From D towards DQG, one inequality at a time: HAlCl, (5e, 5o)

The model geometry is Cs, with these bond lengths in Å: Al–Cl 2.12; Al–H 1.61. Angle: H–Al–Cl 116°. H is the Coulomb Hamiltonian of 5 electrons in the 5 natural orbitals of a ²A′ CASSCF/cc-pVDZ solution, with 13 inner orbitals (11 a′, 2 a″) kept full. This finite model is defined by its integrals in double precision, and its lower bounds say nothing about the continuum.

Orbitals (Cs labels; main atomic weights; outer means beyond the valence shells):
1 (a″): Cl 3pπ
2 (a′): on Cl; Cl 3p 79%, Cl 3s 11%
3 (a′): on Al; Al 3p 50%, Al 3s 39%
4 (a′), 5 (a″): outer Cl d

The determinant Φ with occupations |22100⟩ and unpaired spins up lies at −702.0353 hartree. E is H's lowest doublet eigenvalue, in millihartree (mEh) from there, and −E will be called the correlation energy. Starting from the D lower bound, how much does each short violated inequality of type Q or G buy?

Energy bounds are rounded outwards (lower ones down, upper ones up). The gaps and percentages that follow come from the printed numbers.

⟨H⟩ is linear in the one- and two-electron density matrices (the moments), so its minimum under conditions that every state obeys is a lower bound, here certified in interval arithmetic. The minimizing moments are called the optimum. With annihilators a, occupations n = a†a and their total N, ⟨B†B⟩ ≥ 0 for any linear combination B of monomials aa (D), a†a† (Q) or a†a (G). With S_z = S = 1/2, the sum rules are ⟨X(N↑ − 3)⟩ = ⟨X(N↓ − 2)⟩ = ⟨XS₊⟩ = 0 for X = 1 or a†a.

Full CI (39 ²A′ functions) gives a state Ψ with the leading weights |22100⟩ 0.985, |11111⟩ 0.0059, |20120⟩ 0.0028, |02102⟩ 0.0022, |20102⟩ 0.0019, |02120⟩ 0.0013 and occupations 1.987, 1.984, 1.000, 0.015, 0.015. Ψ proves E ≤ −28.109 and is numerically exact, so a lower bound's gap to that is its own slack. D gives E ≥ −393.7, a gap of 1301% of the correlation energy, and DQG gives E ≥ −28.621 (1.8%, in 0.1 s). Each step below finds a few monomials that expose a violation in the last optimum, imposes the condition on all their combinations (a small block of its matrix), and minimizes again. Progress is given as a share of the way from D to DQG. Moments are uncertified, and those of the D optimum include the occupations 0.004, 2.353, 2.488, 0.153, 0.001.

Step 1. The optimum violates G on orbitals 2 [on Cl] and 3 [on Al]. For B = a†₃↑a₂↓, B†B = n₂↓(1−n₃↑) = n₂↓ − n₂↓n₃↑ has the rounded mean 0.000 in Ψ, but −1.677 in that optimum. Then E ≥ −383.1, up by 10.6, and 2.9% of the way.

Step 2. The optimum violates G on orbitals 2 [on Cl] and 3 [on Al]. For B = a†₂↑a₃↓, B†B = (1−n₂↑)n₃↓ = n₃↓ − n₂↑n₃↓ has the rounded mean 0.000 in Ψ, but −0.842 in that optimum. Then E ≥ −368.4, up by 14.7, and 6.9% of the way.

Step 3. The optimum violates G on orbitals 1 [Cl 3pπ] and 2 [on Cl]. For B = a†₂↑a₁↑, B†B = n₁↑(1−n₂↑) = n₁↑ − n₁↑n₂↑ has the mean 0.006 in Ψ, but −0.529 in that optimum. Then E ≥ −354.8, up by 13.6, and 11% of the way.

Step 4. The optimum violates G on orbitals 2 [on Cl] and 3 [on Al]. Take B₁ = a†₃↑a₂↓ and B₂ = a†₂↑a₂↓.
rounded mean of | Ψ | after step 3
B₁†B₁ = n₂↓(1−n₃↑) = n₂↓ − n₂↓n₃↑ | 0.000 | 0.000
B₂†B₂ = (1−n₂↑)n₂↓ = n₂↓ − n₂↑n₂↓ | 0.003 | −0.222
B₁†B₂ = −n₂↓a†₂↑a₃↑ | 0.000 | −0.815
The last column's −0.222 for B₂ is already impossible, and the cross term makes it worse. For B = B₁ + B₂, ⟨B†B⟩ = 0.000 − 0.222 − 2×0.815 = −1.852, against 0.003 in Ψ. Then E ≥ −329.9, up by 24.9, and 17% of the way.

Step 5. The optimum violates G on orbitals 1 [Cl 3pπ], 2 [on Cl] and 3 [on Al]. Take B₁ = a†₃↑a₁↑ and B₂ = a†₂↑a₁↑.
rounded mean of | Ψ | after step 4
B₁†B₁ = n₁↑(1−n₃↑) = n₁↑ − n₁↑n₃↑ | 0.000 | 0.000
B₂†B₂ = n₁↑(1−n₂↑) = n₁↑ − n₁↑n₂↑ | 0.006 | 0.000
B₁†B₂ = −n₁↑a†₂↑a₃↑ | −0.001 | −0.969
For B = B₁ + B₂, the last column gives ⟨B†B⟩ = 0.000 + 0.000 − 2×0.969 = −1.938, against 0.004 in Ψ. Then E ≥ −305.3, up by 24.6, and 24% of the way.

Step 6. The optimum violates Q on orbital 3 [on Al]. For B = a†₃↑a†₃↓, B†B = (1−n₃↑)(1−n₃↓) = 1 − n₃↑ − n₃↓ + n₃↑n₃↓ has the rounded mean 0.000 in Ψ, but −0.611 in that optimum. Then E ≥ −248.8, up by 56.5, and 40% of the way.

Step 7. The optimum violates Q on orbitals 1 [Cl 3pπ] and 2 [on Cl]. Take B₁ = a†₂↑a†₂↓ and B₂ = a†₁↑a†₁↓.
rounded mean of | Ψ | after step 6
B₁†B₁ = (1−n₂↑)(1−n₂↓) = 1 − n₂↑ − n₂↓ + n₂↑n₂↓ | 0.005 | 0.137
B₂†B₂ = (1−n₁↑)(1−n₁↓) = 1 − n₁↑ − n₁↓ + n₁↑n₁↓ | 0.003 | −0.239
B₁†B₂ = a₂↓a₂↑a†₁↑a†₁↓ = a†₁↑a†₁↓a₂↓a₂↑ | 0.004 | −0.823
The last column's −0.239 for B₂ is already impossible, and the cross term makes it worse. For B = B₁ + B₂, ⟨B†B⟩ = 0.137 − 0.239 − 2×0.823 = −1.748, against 0.016 in Ψ. Then E ≥ −237.0, up by 11.8, and 43% of the way.

Step 8. The optimum violates G on orbitals 1 [Cl 3pπ], 2 [on Cl] and 3 [on Al]. Take B₁ = a†₃↑a₁↓ and B₂ = a†₁↑a₂↓.
rounded mean of | Ψ | after step 7
B₁†B₁ = n₁↓(1−n₃↑) = n₁↓ − n₁↓n₃↑ | 0.000 | 0.050
B₂†B₂ = (1−n₁↑)n₂↓ = n₂↓ − n₁↑n₂↓ | 0.005 | −0.203
B₁†B₂ = a†₁↓a₃↑a†₁↑a₂↓ = a†₁↑a†₁↓a₃↑a₂↓ | 0.001 | −0.871
The last column's −0.203 for B₂ is already impossible, and the cross term makes it worse. For B = B₁ + B₂, ⟨B†B⟩ = 0.050 − 0.203 − 2×0.871 = −1.895, against 0.007 in Ψ. Then E ≥ −229.8, up by 7.2, and 45% of the way.

Step 9. The optimum violates G on orbital 1 [Cl 3pπ]. For B = a†₁↑a₁↓, B†B = (1−n₁↑)n₁↓ = n₁↓ − n₁↑n₁↓ has the mean 0.003 in Ψ, but −0.343 in that optimum. Then E ≥ −222.1, up by 7.7, and 47% of the way.

Step 10. The optimum violates G on orbitals 1 [Cl 3pπ], 2 [on Cl] and 3 [on Al]. Take B₁ = a†₃↑a₂↓ and B₂ = a†₁↑a₁↓.
rounded mean of | Ψ | after step 9
B₁†B₁ = n₂↓(1−n₃↑) = n₂↓ − n₂↓n₃↑ | 0.000 | 0.010
B₂†B₂ = (1−n₁↑)n₁↓ = n₁↓ − n₁↑n₁↓ | 0.003 | 0.000
B₁†B₂ = a†₂↓a₃↑a†₁↑a₁↓ = a†₁↑a†₂↓a₃↑a₁↓ | 0.000 | −0.357
In the last column B₂ has a mean square of about zero, which by Cauchy–Schwarz leaves no room for such a cross term. For B = B₁ + B₂, ⟨B†B⟩ = 0.010 + 0.000 − 2×0.357 = −0.704, against 0.003 in Ψ. Then E ≥ −201.8, up by 20.3, and 53% of the way.

Some later steps, taken in the same way:
step | type | the block's lowest eigenvalue | E ≥ | of the way | gap over −E
15 | Q | −0.17 | −162.6 | 63% | 478%
20 | G | −0.11 | −145.1 | 68% | 416%
30 | G | −0.054 | −125.4 | 73% | 346%
40 | G | −0.063 | −99.4 | 81% | 254%

At step 10, withdrawing the block of step 1, 2, 3, 4, 5, 6, 7, 8, 9 or 10 would cost under 0.1, under 0.1, under 0.1, 25.5, 17.8, 14.0, 16.6, 6.4, under 0.1 or 20.3 mEh. After step 40, the whole matrices still have an eigenvalue of −0.085 in Q and −0.24 in G.